A two-electron GaSb quantum dot in a magnetic field

Two electrons move in a continuous plane with ħω₀ = 3 meV of parabolic confinement and a perpendicular field of 0.2 T. GaSb is modelled by one band with m* = 0.041, dielectric constant 15.7 and |g*| = 9, taking 1 hartree = 27211.4 meV and μ_B = 0.057884 meV/T as exact. Is the ground state a singlet or a triplet?

Bounds on ε, on energies and on the fields at which levels change order are rounded outwards (lower ones down, upper ones up). Percentages come from the printed bounds.

In meV, ½ħω_c = 0.057884 × 0.2/0.041 = 0.282361, ħω = √(3² + 0.282361²) = 3.01326, and the effective hartree is 27211.4 × 0.041/15.7² = 4.52622. So the relative motion is p² + r²/4 + λ/r with λ = √(4.52622/3.01326) = 1.22560. If λ/r raises its lowest level of angular momentum m by ε, the energy is 3.01326(2 + m + ε) − 0.282361m, less 9 × 0.057884 × 0.2 = 0.10419 for the triplets of odd m. Only m ≥ 0 can win.

In the free state, Bazley gives ε ≥ min(λ/⟨r⟩, 2), and first order ε ≤ λ⟨r⟩/(2m + 1). The tangent 1/r ≥ 3/2a − r²/2a³ leaves an oscillator.
m | ⟨r⟩ | Bazley | a | tangent | first order
0 | √(π/2) | 0.977 | 1.7 | 1.0814 + 1(√0.5011 − 1), so 0.789 | 1.537
1 | (3/2)√(π/2) | 0.651 | 2.1 | 0.8754 + 2(√0.7353 − 1), so 0.590 | 0.769
2 | (15/8)√(π/2) | 0.521 | 2.6 | 0.70708 + 3(√0.86054 − 1), so 0.490 | 0.577

Now let f be that state times n powers of r. Rayleigh–Ritz gives upper bounds, and the inner projection λ/r ≥ λ|g⟩⟨g|r|g⟩⁻¹⟨g|, on the functions g = (free Hamiltonian − energy)f, gives lower ones.
m | at λ = 0 | simple bounds | n = 8
0 | 6.027 | [8.970, 10.658] | [9.57779, 9.57780]
1 | 8.653 | [10.614, 10.971] | [10.83344, 10.83345]
2 | 11.488 | [13.058, 13.227] | [13.17602, 13.17603]
The tangent at a = 2.9 puts m = 3 above 15.403 even with the Zeeman term, and rises by about 2.6 for each further m. So the ground state is the m = 0 singlet, with the m = 1 triplet 1.25564 to 1.25566 meV higher. Of the listed m, the simple bounds would leave m = 0 and 1 open.

The first five m have these energies at other fields, where a higher m may lie lower.
B (T) | ħω | λ | m = 0 | m = 1 | m = 2 | m = 3 | m = 4
0 | √(9 + 0²) = 3.000 | 1.228 | [9.541, 9.542] | [11.175, 11.176] | [13.683, 13.684] | [16.418, 16.419] | [19.248, 19.249]
0.05 | √(9 + 0.07059²) = 3.001 | 1.228 | [9.544, 9.545] | [11.081, 11.082] | [13.546, 13.547] | [16.185, 16.186] | [18.971, 18.972]
0.1 | √(9 + 0.1412²) = 3.003 | 1.228 | [9.550, 9.551] | [10.993, 10.994] | [13.415, 13.416] | [15.960, 15.961] | [18.704, 18.705]
0.3 | √(9 + 0.4235²) = 3.030 | 1.222 | [9.622, 9.623] | [10.695, 10.696] | [12.964, 12.965] | [15.147, 15.148] | [17.738, 17.739]
0.4 | √(9 + 0.5647²) = 3.053 | 1.218 | [9.684, 9.685] | [10.580, 10.581] | [12.780, 12.781] | [14.792, 14.793] | [17.316, 17.317]
0.6 | √(9 + 0.8471²) = 3.117 | 1.205 | [9.859, 9.860] | [10.411, 10.412] | [12.492, 12.493] | [14.179, 14.180] | [16.588, 16.589]

These selected pairs of levels provably change order:
m | n | between (T) | width/upper end | time
0 and 1 | 2 | 0.9424 and 0.9464 | 0.42% | 0.24 s
0 and 1 | 3 | 0.94421 and 0.94434 | 0.014% | 0.23 s
0 and 1 | 4 | 0.94426 and 0.94428 | 0.0021% | 0.22 s
1 and 3 | 8 | 4.86189 and 4.86190 | 0.00021% | 0.31 s